Choosing moments to bound the energy of an open chain of 12 sites in the attractive Hubbard model

The 12 sites have one orbital each, and the 11 bonds are 1–2–…–12. The Hamiltonian is H = −t Σ hᵢⱼ + U Σ nᵢ↑nᵢ↓, where hᵢⱼ = Σσ (c†ᵢσ cⱼσ + h.c.) hops along a bond. Here t = 1 and U = −4, so energies are in units of t.

E₀ is the lowest energy of this finite lattice model with six electrons. Which of 10 families of constraints raise a lower bound on it most?

Bounds are rounded outwards (lower ones down, upper ones up), and in the table of candidates, shares between 1.5% and 2% are rounded down. Unless stated otherwise, gaps and percentages come from the printed numbers.

The one-electron levels are ±1.942, ±1.771, ±1.497, ±1.136, ±0.709 and ±0.241, so six free electrons close a shell below a gap of 0.361, at a total of −10.42. With the interaction, the best determinant found gives E₀ ≤ −15.0930, and a Lanczos vector of spin 0 over 48,400 determinants gives E₀ ≤ −16.5293. Their difference, 1.4363, serves as the correlation energy.

A ground state makes the matrix ⟨A†B⟩ positive semidefinite for A, B in any list of operators, and has ⟨A†(Σnᵢ − 6)⟩ = 0, so the least ⟨H⟩ under these conditions is a lower bound. The first list has 1, cᵢσ, nᵢ, nᵢ↑nᵢ↓, cᵢ↑cᵢ↓, the spins Sᵢ and their adjoints. Averaging over spin rotations and the symmetry (1↔12, 2↔11, 3↔10, 4↔9, 5↔8, 6↔7) leaves 258 unknown moments, and the bound is −22.4197, which up to rounding is the free value plus U for three pairs. No state has the optimal moments found. They make site 3 empty, single and double with probabilities p₀ = 0.677, p₁ = 0.000 and p₂ = 0.323, for which Cauchy–Schwarz limits √(⟨h₂₃⟩² + ⟨h₃₄⟩²) to √(8p₁)(√p₀ + √p₂) = 0.00, yet they have √(1.195² + 1.028²) = 1.58.

At site 2 the equations of motion are
  [c₂↑, H] = −c₁↑ − c₃↑ − 4n₂↓c₂↑,
  [n₂↓c₂↑, H] = −4n₂↓c₂↑ − (n₂↓c₁↑ − S⁻₂c₁↓ + c†₁↓c₂↑c₂↓) − (n₂↓c₃↑ − S⁻₂c₃↓ + c†₃↓c₂↑c₂↓).
They suggest some of these 10 candidates, each taken together with adjoints, spin-rotated images and i ↔ j:
- Hubbard operators: nᵢ↓cᵢ↑ on the 12 sites
- bond hops: c†ᵢσ cⱼσ′ on the 11 bonds
- bond pairs: cᵢσ cⱼσ′ on the 11 bonds
- charge-dressed electrons: nᵢcⱼ↑ on the 11 bonds
- pair-dressed holes: c†ⱼ↓cᵢ↑cᵢ↓ on the 11 bonds
- assisted hops: Σσ (nᵢ,−σ − ½)c†ᵢσ cⱼσ on the 11 bonds
- distant spin dressings: Sᶻᵢcₖ↑ + S⁻ᵢcₖ↓ on the 10 pairs i, k two bonds apart
- distant hops: c†ᵢσ cₖσ′ on the 10 pairs i, k two bonds apart
- two-site density matrices: ρ ⪰ 0 on the 11 bonds
- stationarity conditions: ⟨[H, A†B]⟩ = 0, true of any eigenstate, for A and B of the form cᵢ↑ or nᵢ↓cᵢ↑

Each round tries every candidate left. The table gives the share of the remaining gap that it closes, and the best is kept. A row ends when its family is kept. Nothing tried in round 5 reaches 2%, so we stop there. Figures for sets whose bounds aren't printed use unrounded values.

candidate | round 1 | round 2 | round 3 | round 4 | round 5
Hubbard operators | 87%
bond hops | 83% | 20% | 3% | <0.1% | 1%
bond pairs | 0% | 0% | 0% | 0.2% | <0.1%
charge-dressed electrons | 0% | 62%
pair-dressed holes | 0% | 15% | 31%
assisted hops | 57% | 3% | 0% | 0% | 0.1%
distant spin dressings | 22% | 5% | 5% | 4%
distant hops | 25% | 0% | 0.1% | 0% | 0%
two-site density matrices | 61% | 19% | 1.7% | 0.2% | 0.2%
stationarity conditions | 0% | 4% | 1.7% | 1% | 1.7%

round | added | moments | largest block | seconds for the kept set | E₀ ≥ | gap/correlation energy
1 | Hubbard operators | 360 | 12 | 0.1 | −17.3050 | 54%
2 | charge-dressed electrons | 690 | 23 | 0.3 | −16.8219 | 20%
3 | pair-dressed holes | 1205 | 34 | 0.9 | −16.7309 | 14%
4 | distant spin dressings | 1835 | 44 | 2.4 | −16.7238 | 14%

The charge-dressed electrons work together with the Hubbard operators: they raise the bound by under 0.001 in round 1, but by 0.4831 in round 2. Once the Hubbard operators are in, the gain from bond hops falls from 4.914 to 0.158. Leaving one family out of the final set multiplies its gap by 22 (Hubbard operators), 3.2 (charge-dressed electrons), 1.43 (pair-dressed holes) and 1.04 (distant spin dressings).

Here are some uncertified moments of the optima found, beside the symmetry-averaged trial state's.

moment | round 1 | round 2 | round 4 | trial state
⟨n₁⟩ | 0.120 | 0.074 | 0.112 | 0.115
⟨n₂⟩ | 0.557 | 0.437 | 0.519 | 0.585
⟨n₃⟩ | 0.642 | 0.662 | 0.673 | 0.756
⟨n₄⟩ | 0.549 | 0.626 | 0.569 | 0.478
⟨n₅⟩ | 0.558 | 0.589 | 0.529 | 0.412
⟨n₁↑n₁↓⟩ | 0.029 | 0.018 | 0.034 | 0.034
⟨n₂↑n₂↓⟩ | 0.222 | 0.165 | 0.197 | 0.223
⟨n₃↑n₃↓⟩ | 0.245 | 0.248 | 0.252 | 0.287
⟨n₄↑n₄↓⟩ | 0.199 | 0.228 | 0.206 | 0.169
⟨n₅↑n₅↓⟩ | 0.206 | 0.214 | 0.189 | 0.143
⟨h₁₂⟩ | 0.472 | 0.305 | 0.384 | 0.418
⟨h₂₃⟩ | 0.897 | 0.779 | 0.839 | 0.951
⟨h₃₄⟩ | 0.830 | 0.892 | 0.849 | 0.827
⟨h₄₅⟩ | 0.780 | 0.817 | 0.725 | 0.523
⟨h₅₆⟩ | 0.805 | 0.810 | 0.761 | 0.690

The mean occupations per one-electron orbital, each rounded on its own, are:

level | round 1 | round 2 | round 4 | trial state
−1.942 | 1.594 | 1.720 | 1.646 | 1.544
−1.771 | 1.474 | 1.529 | 1.505 | 1.463
−1.497 | 1.201 | 1.098 | 1.205 | 1.309
−1.136 | 0.743 | 0.580 | 0.583 | 0.487
−0.709 | 0.391 | 0.332 | 0.304 | 0.344
−0.241 | 0.226 | 0.200 | 0.183 | 0.227
0.241 | 0.139 | 0.133 | 0.129 | 0.159
0.709 | 0.089 | 0.096 | 0.102 | 0.117
1.136 | 0.066 | 0.078 | 0.087 | 0.089
1.497 | 0.050 | 0.076 | 0.088 | 0.098
1.771 | 0.025 | 0.079 | 0.085 | 0.085
1.942 | 0.002 | 0.080 | 0.083 | 0.078

With the multipliers checked in interval arithmetic, the families kept give −16.7238 ≤ E₀ ≤ −16.5293. For other values of U, here is the bracket with the first list and Hubbard operators, and the share of it that one more family closes.

U | −8 | −2 | 1 | 2 | 4 | 8 | 16
E₀ ≤ | −26.578 | −12.726 | −9.738 | −9.257 | −8.658 | −8.110 | −7.736
E₀ ≥ | −27.192 | −13.231 | −9.928 | −9.753 | −9.634 | −9.562 | −9.519
bond hops | 5% | 30% | 39% | 48% | 47% | 46% | 48%
bond pairs | 0% | 0% | 0% | 0% | 0% | 0% | 0%
charge-dressed electrons | 66% | 60% | 58% | 55% | 52% | 49% | 46%
pair-dressed holes | 21% | 11% | 16% | 13% | 6% | 3% | 1%
assisted hops | 7% | 2% | 14% | 29% | 45% | 60% | 74%
distant spin dressings | 3% | 4% | 19% | 18% | 16% | 14% | 12%
distant hops | 0% | 0% | 0% | 0% | 0% | 0% | 0%
two-site density matrices | 20% | 16% | 9% | 7% | 3% | 1% | 1%
stationarity conditions | 6% | 4% | 4% | 6% | 5% | 4% | 3%